Si–H stretches of chloro(chloromethyl)silane with 2 quanta

In chloro(chloromethyl)silane (SMILES ClC[SiH2]Cl), with the dihedral Cl–Si–C–Cl near 180°, take 2 Si–H bonds that share their Si atom, namely those of the SiH₂ group, and no other motion. With Δrᵢ a bond's extension and Morse parameters a = 1.47 Å⁻¹, let xᵢ = aᵢΔrᵢ ∈ ℝ, pᵢ = −i∂/∂xᵢ and yᵢ = 1 − exp(−xᵢ). Masses, angles and B3LYP/def2-SVP force constants, rounded, give in cm⁻¹

H = 37.4(p₁² + p₂²) − 0.94p₁p₂ + 34400(y₁² + y₂²) + 550y₁y₂.

With eigenvalues E₀ ≤ E₁ ≤ … counted by multiplicity, enclose the cluster E₃ to E₅, in which the bonds share 2 quanta. All claims are about this model, not about experiment.

Bounds, including derived ones and the highest Ritz value, are rounded outwards (lower ones down, upper ones up), and the fraction paid for each cross term is rounded up. Percentages come from the printed numbers.

Uncoupled, the Morse levels are 2268.533(v + ½) − 37.4(v + ½)². In products of those states the cluster's diagonal energies are 6563.2 for |20⟩, |02⟩; 6638.6 for |11⟩. Moving one quantum gives elements such as ⟨20|H|11⟩ = −6.8; for harmonic bonds 1 and 2 with a single quantum it would be −0.47·30.33 + 275/30.33 = −5.2, where 30.33 is √(34400/37.4). The eigenvalues of this block are the usual local-mode estimate, and are not bounds.

To count levels, pay for each cross term out of its two squares (2|ab| ≤ a² + b²). That leaves 0.987 of the pᵢ² terms and 0.992 of the yᵢ² terms, so H is at least a sum of Morse oscillators with levels 2244.706(v + ½) − 36.9138(v + ½)². It gives E₃ ≥ 6494.1, which is 67.4 too low. But it has just 6 states with at most 2 quanta, and the lowest of the others, |03⟩, proves E₆ ≥ 8517.4.

That is 1877 above the highest Ritz value in those 6 products, 6639.97, so Temple's inequality, with that Ritz vector's variance, gives E₅ ≥ 6638.89. For the other levels it would divide by spacings inside the cluster. Lehmann's method needs only the outer gap: if (H − λ)(H − 8517.4) is negative on a j-dimensional space, then E_(6−j) > λ. The table gives the distance between Lehmann's and Ritz's bounds before rounding (but with their floating-point margins), for three levels and for the widest in the cluster, which is also given relative to the cluster's spread of 78.0.

quanta in the basis | functions | E₀ | E₃ | E₅ | widest | widest/spread | time
≤ 2 | 6 | 0.0056 | 0.78 | 1.1 | 1.1 | 1.4% | 20 ms
≤ 4 | 15 | 2.3×10⁻⁵ | 0.088 | 0.094 | 0.094 | 0.12% | 20 ms
≤ 6 | 28 | 2.2×10⁻⁷ | 0.00084 | 0.00072 | 0.00084 | 0.0011% | 20 ms
≤ 8 | 45 | 2.7×10⁻⁸ | 1.1×10⁻⁵ | 9.6×10⁻⁶ | 1.1×10⁻⁵ | 1.4×10⁻⁵% | 30 ms

The best enclosures are 2249.86360 ≤ E₀ ≤ 2249.86361 and the following. The last column is the Ritz state's weight on products with all quanta in one bond, uncertified.

level | enclosure | block's eigenvalue | which is | weight
E₃ | [6561.52771, 6561.52773] | 6561.881 | too high | 0.98
E₄ | [6563.05609, 6563.05611] | 6563.407 | too high | 1.00
E₅ | [6639.49732, 6639.49734] | 6639.845 | too high | 0.02

The same calculation encloses the lower clusters. The lowest 2 levels of a cluster span [9.8650, 9.8651] with 1 quantum and [1.5283, 1.5284] with 2. So for these Si–H bonds the span provably shrinks from 1 to 2 quanta.

Gaps and ratios use the printed bounds unless stated. Intermediate decimals and uncertified values are each rounded from full precision.